Order of two Bloch levels at M in a hexagonal lattice with space group P6₃/mmc

A particle in the infinite continuum has H = −∇² + V, with

V = 0.3 C₁
C₁ = [sin x − sin y − sin(x − y)] sin z

The coordinates are the phases bᵢ·r of the cell's reciprocal basis, so ∇² = ∂x² + ∂x∂y + ∂y² + 1.5∂z², with energies in units of ħ²b₁²/2m. Reciprocal vectors G = (h, j, l) have integer entries, and |G|² = h² + hj + j² + 1.5l².

At Bloch vector k = (1/2, 0, 0), sector A is even under (x, y, z) → (−x, −x + y, z + π), (x, y, −z + π) and (x, x − y, z). Sector B is even under (x, x − y, z) and (x, y, −z + π), and odd under (−x, −x + y, z + π). Bound their lowest levels, E_A and E_B, and Δ = E_B − E_A.

Bounds are rounded outwards (lower ones down, upper ones up), and each term in a sum's upper bound is rounded up. Percentages and bounds on Δ come from the printed numbers.

Term by term V ≥ −(0.3×3) = −0.9, and subdividing the cell proves V ≥ v = −0.78.

Sector A has symmetrized waves of kinetic energy 0.25, 0.75, 1.75, …, of which four are needed.

function | kinetic energy t | mean square
f₁ = cos(x/2) | 0.25 | 1/2
f₂ = sin(x/2) sin z | 1.75 | 1/4
f₃ = sin(3x/2 − y) sin z + sin(x/2 + y) sin z | 3.25 | 1/2
f₄ = sin(3x/2) sin z | 3.75 | 1/4

C₁f₁ = (1/2) f₂ − (1/2) f₃ + (1/2) f₄
Vf₁ = 0.15 f₂ − 0.15 f₃ + 0.15 f₄

So f₁ has energy θ = 0.25, and squared couplings (after normalization) w₂ = 0.15²/2 = 0.01125, w₃ = 0.15² = 0.0225 and w₄ = 0.15²/2 = 0.01125. W = V − v is nonnegative with mean 0.78 in f₁, so Cauchy–Schwarz gives W ≥ |Wf₁⟩⟨Wf₁|/⟨f₁, Wf₁⟩ (Aronszajn). This rank-one term lifts the lowest level of −∇² + v from −0.53 to at least E, for any E between that and the next level, −0.03, at which Σ w/(t + v − E) ≤ 0.78²/(E + 0.53) − 0.78. At E = −0.04 the left side is 0.01125/1.01 + 0.0225/2.51 + 0.01125/3.01 ≤ 0.012 + 0.009 + 0.004 = 0.025 and the right is at least 0.461, so E_A ≥ −0.04. V averages 0 in f₂, so f₁ + u f₂ has energy (0.25 + 0.15 u + 0.875 u²)/(1 + 0.5 u²), and u = −0.1 gives E_A ≤ 0.25.

Sector B starts at t = 0.25, 1.75, 1.75, …, of which five are needed.

function | t | mean square
g₁ = sin(x/2) | 0.25 | 1/2
g₂ = cos(x/2) sin z | 1.75 | 1/4
g₃ = cos(x/2 − y) sin z | 2.25 | 1/4
g₄ = cos(3x/2 − y) sin z + cos(x/2 + y) sin z | 3.25 | 1/2
g₅ = cos(3x/2) sin z | 3.75 | 1/4

C₁g₁ = (1/2) g₂ − g₃ + (1/2) g₄ − (1/2) g₅
Vg₁ = 0.15 g₂ − 0.3 g₃ + 0.15 g₄ − 0.15 g₅

Here θ = 0.25, and w₂ = 0.15²/2 = 0.01125, w₃ = 0.3²/2 = 0.045, w₄ = 0.15² = 0.0225 and w₅ = 0.15²/2 = 0.01125. Now W has mean 0.78, and E = 0.191 lies between −0.53 and 0.97. The sum is 0.01125/0.779 + 0.045/1.279 + 0.0225/2.279 + 0.01125/2.779 ≤ 0.0145 + 0.0352 + 0.0099 + 0.0041 = 0.0637, against 0.78²/0.721 − 0.78 ≥ 0.0638, so E_B ≥ 0.191. V averages 0 in g₃, so g₁ + u g₃ has energy (0.25 − 0.3 u + 1.125 u²)/(1 + 0.5 u²), and u = 0.15 gives E_B ≤ 0.228.

So far −0.059 ≤ Δ ≤ 0.268, which leaves the order open. Now let P project on a sector's n functions of least kinetic energy, listed above or not. Ritz's upper bound ignores the rest. Schur's lower bound keeps the couplings to them, but lowers V to −0.78 among them. Aronszajn's lowers W = V + 0.78 ≥ 0 to WP(PWP)⁻¹PW, and also bounds the second level, which Temple's inequality needs.

sector | n | Ritz (upper) | Schur | Aronszajn | Temple | (upper − best lower)/splitting | time
A | 1 | 0.25 | −0.04 | −0.04 | no bound | 1346% | 4 ms
A | 4 | 0.242 | 0.227 | 0.227 | 0.163 | 70% | 5 ms
A | 10 | 0.23072 | 0.23058 | 0.23058 | 0.22904 | 0.65% | 5 ms
A | 24 | 0.2306066 | 0.2305991 | 0.2305992 | 0.2304462 | 0.034% | 8 ms
A | 57 | 0.23059969 | 0.23059968 | 0.23059968 | 0.23059957 | 4.6×10⁻⁵% | 10 ms
B | 1 | 0.250 | 0.186 | 0.191 | 0.124 | 274% | 5 ms
B | 3 | 0.243 | 0.192 | 0.196 | 0.176 | 218% | 5 ms
B | 7 | 0.2126 | 0.2081 | 0.2082 | 0.2030 | 20% | 5 ms
B | 18 | 0.209079 | 0.209044 | 0.209044 | 0.208861 | 0.16% | 5 ms
B | 42 | 0.20904722 | 0.20904715 | 0.20904715 | 0.20904652 | 0.00032% | 9 ms

Hence −0.02155254 ≤ Δ ≤ −0.02155246, and B is lower. Among all the levels at this k (uncertified), E_A is band 2 and E_B is band 1.

First-order perturbation theory gives Δ = 0, missing the splitting. Second order gives 0.25 − 0.01125/1.5 − 0.0225/3 − 0.01125/3.5 ≈ 0.23179 for A, which is provably too high, by about 5.5% of |Δ|. For B it gives 0.25 − 0.01125/1.5 − 0.045/2 − 0.0225/3 − 0.01125/3.5 ≈ 0.20929, which is provably too high, by about 1.1% of |Δ|.

Against E_A ≈ 0.2305997, at n = 10 the Ritz value, 0.2307140, is 0.0001143 too high and the Schur bound, 0.2305846, is 0.0000151 too low. The omitted part of the state has mean kinetic energy 6.9 and mean potential −0.03 (uncertified), where the bound assumes −0.78. Giving every omitted function the least of their kinetic energies, 5.25, makes the Schur bound 0.2305298, which multiplies its error by 4.6. Using the floor −0.9 instead makes the Schur bound 0.2305819, which multiplies its error by 1.2.